Choosing moments to bound the energy of a C₁₁H₁₁ anion with one pentagon in the Hubbard model

The neutral parent is C₁₁H₁₁, with the SMILES [CH2]C(=C)C(=C)C1=CC=CC1=C. Its 11 carbons, numbered in that order, have one π orbital each, and the 11 bonds are 1–2–3, 4–5, 6–7–8–9–10–11, 2–4, 4–6 and 6–10. The Hamiltonian is H = −t Σ hᵢⱼ + U Σ nᵢ↑nᵢ↓, where hᵢⱼ = Σσ (c†ᵢσ cⱼσ + h.c.) hops along a bond. Here t = 1 and U = 1, so energies are in units of t.

E₀ is the lowest energy of this finite lattice model with 12 π electrons. Which of 11 families of constraints raise a lower bound on it most cheaply?

Bounds are rounded outwards (lower ones down, upper ones up). Unless stated otherwise, gaps and percentages come from the printed numbers.

The Hückel levels are −2.326, −1.812, −1 (twice), −0.428, 0, 0.226, 0.811, 1.560, 1.752 and 2.217, so 12 free electrons close a shell below a gap of 0.226, at a total of −13.13. With the interaction, the best determinant found, which breaks spin symmetry with |n↑ − n↓| up to 0.61, gives E₀ ≤ −9.8488, and a Lanczos vector of spin 0 over 213,444 determinants gives E₀ ≤ −10.0113. Their difference, 0.1625, serves as the correlation energy.

A ground state makes the matrix ⟨A†B⟩ positive semidefinite for A, B in any list of operators, and has ⟨A†(Σnᵢ − 12)⟩ = 0, so the least ⟨H⟩ under these conditions is a lower bound. The first list has 1, cᵢσ, nᵢ, nᵢ↑nᵢ↓, cᵢ↑cᵢ↓, the spins Sᵢ and their adjoints. Averaging over spin rotations and the symmetry (1↔3) leaves 341 unknown moments, and the bound is −12.0242. No state has the optimal moments found. They make atom 4 empty, single and double with probabilities p₀ = 0.000, p₁ = 1.000 and p₂ = 0.000, for which Cauchy–Schwarz limits √(⟨h₂₄⟩² + ⟨h₄₅⟩² + ⟨h₄₆⟩²) to √(8p₁)(√p₀ + √p₂) = 0.00, yet they have √(0.703² + 1.630² + 0.862²) = 1.97.

At atom 2 the equations of motion are
  [c₂↑, H] = −c₁↑ − c₃↑ − c₄↑ + n₂↓c₂↑,
  [n₂↓c₂↑, H] = n₂↓c₂↑ − (n₂↓c₁↑ − S⁻₂c₁↓ + c†₁↓c₂↑c₂↓) − (n₂↓c₃↑ − S⁻₂c₃↓ + c†₃↓c₂↑c₂↓) − (n₂↓c₄↑ − S⁻₂c₄↓ + c†₄↓c₂↑c₂↓).
They suggest some of these 11 candidates, each taken together with adjoints, spin-rotated images and i ↔ j:
- Hubbard operators: nᵢ↓cᵢ↑ on the 11 atoms
- bond hops: c†ᵢσ cⱼσ′ on the 11 bonds
- bond pairs: cᵢσ cⱼσ′ on the 11 bonds
- spin-dressed electrons: Sᶻᵢcⱼ↑ + S⁻ᵢcⱼ↓ on the 11 bonds
- charge-dressed electrons: nᵢcⱼ↑ on the 11 bonds
- pair-dressed holes: c†ⱼ↓cᵢ↑cᵢ↓ on the 11 bonds
- spin-3/2 operators: S⁺ᵢcⱼ↓ on the 11 bonds
- exchange operators: Sᵢ·Sⱼ on the 11 bonds
- distant spin dressings: Sᶻᵢcₖ↑ + S⁻ᵢcₖ↓ on the 15 pairs i, k two bonds apart
- distant charge dressings: nᵢcₖ↑ on the 15 pairs i, k two bonds apart
- three-site density matrices: ρ ⪰ 0 on the 15 connected triples

Each round tries every candidate left. The table gives the share of the remaining gap that it closes, and in brackets the moments that it adds. Of those that close at least 2% and a third of the round's largest share, the best per added moment is kept. A row ends when its family is kept. We stop after four rounds. Figures for sets whose bounds aren't printed use unrounded values.

candidate | round 1 | round 2 | round 3 | round 4
Hubbard operators | 82% (137)
bond hops | 64% (433) | 6% (413) | 6% (372) | 2% (290)
bond pairs | 33% (193) | 0% (173) | 0% (159) | 5% (118)
spin-dressed electrons | 0% (362) | 53% (494)
charge-dressed electrons | 44% (362) | 15% (494) | 17% (763) | 19% (600)
pair-dressed holes | 51% (339) | 9% (481) | 16% (750) | 25% (600)
spin-3/2 operators | 0% (244) | 0% (224) | 6% (128) | 0.2% (128)
exchange operators | 0% (208) | 0% (208) | 0% (208) | 0% (140)
distant spin dressings | 0% (576) | 51% (733) | 54% (1109) | 48% (1055)
distant charge dressings | 0.2% (569) | 18% (726) | 9% (1161) | 11% (1053)
three-site density matrices | 62% (997) | 43% (926) | 39% (776)

round | added | moments | largest block | seconds for the kept set | E₀ ≥ | gap/correlation energy
1 | Hubbard operators | 478 | 20 | 0.5 | −10.3721 | 222%
2 | spin-dressed electrons | 972 | 40 | 2.1 | −10.1798 | 104%
3 | three-site density matrices | 1748 | 40 | 11 | −10.1145 | 64%
4 | distant spin dressings | 2803 | 67 | 26 | −10.0647 | 33%

The spin-dressed electrons work together with the Hubbard operators: they raise the bound by under 0.001 in round 1, but by 0.1923 in round 2. Once the Hubbard operators are in, the gain from bond hops falls from 1.283 to 0.020. Leaving one family out of the final set multiplies its gap by 4.4 (Hubbard operators), 2.6 (spin-dressed electrons), 1.46 (three-site density matrices) and 1.93 (distant spin dressings).

Here are some uncertified moments of the optima found, beside the symmetry-averaged trial state's. Spin correlations are left out where the energy needn't fix them yet.

moment | round 1 | round 2 | round 4 | trial state
⟨n₁⟩ | 1.121 | 1.103 | 1.033 | 1.003
⟨n₂⟩ | 1.041 | 1.046 | 1.007 | 1.001
⟨n₄⟩ | 1.022 | 1.018 | 1.023 | 1.016
⟨n₅⟩ | 1.090 | 1.101 | 1.107 | 1.100
⟨n₆⟩ | 1.125 | 1.132 | 1.152 | 1.163
⟨n₇⟩ | 1.126 | 1.135 | 1.158 | 1.167
⟨n₈⟩ | 1.107 | 1.109 | 1.124 | 1.140
⟨n₁↑n₁↓⟩ | 0.174 | 0.191 | 0.164 | 0.145
⟨n₂↑n₂↓⟩ | 0.243 | 0.240 | 0.222 | 0.219
⟨n₄↑n₄↓⟩ | 0.215 | 0.222 | 0.227 | 0.225
⟨n₅↑n₅↓⟩ | 0.206 | 0.227 | 0.235 | 0.244
⟨n₆↑n₆↓⟩ | 0.256 | 0.278 | 0.301 | 0.312
⟨n₇↑n₇↓⟩ | 0.252 | 0.274 | 0.296 | 0.310
⟨n₈↑n₈↓⟩ | 0.252 | 0.265 | 0.278 | 0.295
⟨h₁₂⟩ | 1.300 | 1.280 | 1.286 | 1.291
⟨h₂₄⟩ | 0.714 | 0.740 | 0.724 | 0.707
⟨h₄₅⟩ | 1.562 | 1.552 | 1.551 | 1.583
⟨h₄₆⟩ | 0.870 | 0.878 | 0.881 | 0.857
⟨h₆₇⟩ | 1.244 | 1.240 | 1.218 | 1.205
⟨h₆,₁₀⟩ | 0.877 | 0.888 | 0.920 | 0.943
⟨h₇₈⟩ | 1.190 | 1.201 | 1.214 | 1.246
⟨S₁·S₂⟩ | – | −0.217 | −0.211 | −0.215
⟨S₂·S₄⟩ | – | −0.068 | −0.059 | −0.056
⟨S₄·S₅⟩ | – | −0.301 | −0.296 | −0.304
⟨S₄·S₆⟩ | – | −0.104 | −0.088 | −0.081
⟨S₆·S₇⟩ | – | −0.168 | −0.164 | −0.159
⟨S₆·S₁₀⟩ | – | −0.090 | −0.093 | −0.096

With the multipliers checked in interval arithmetic, the families kept give −10.0647 ≤ E₀ ≤ −10.0113. For other values of U, here is the bracket with the first list and Hubbard operators, and the share of it that one more family closes.

U | 2 | 4 | 8 | 16
E₀ ≤ | −7.492 | −3.366 | 2.738 | 12.151
E₀ ≥ | −8.166 | −4.548 | 1.087 | 10.296
bond hops | 5% | 5% | 3% | 2%
bond pairs | 0% | 0% | 0% | 0%
spin-dressed electrons | 55% | 53% | 53% | 55%
charge-dressed electrons | 14% | 15% | 21% | 35%
pair-dressed holes | 7% | 5% | 4% | 3%
spin-3/2 operators | 0% | 0% | 0% | 0%
exchange operators | 0% | 0% | 0% | 0%
distant spin dressings | 47% | 40% | 37% | 36%
distant charge dressings | 14% | 10% | 8% | 12%
three-site density matrices | 40% | 43% | 56% | 73%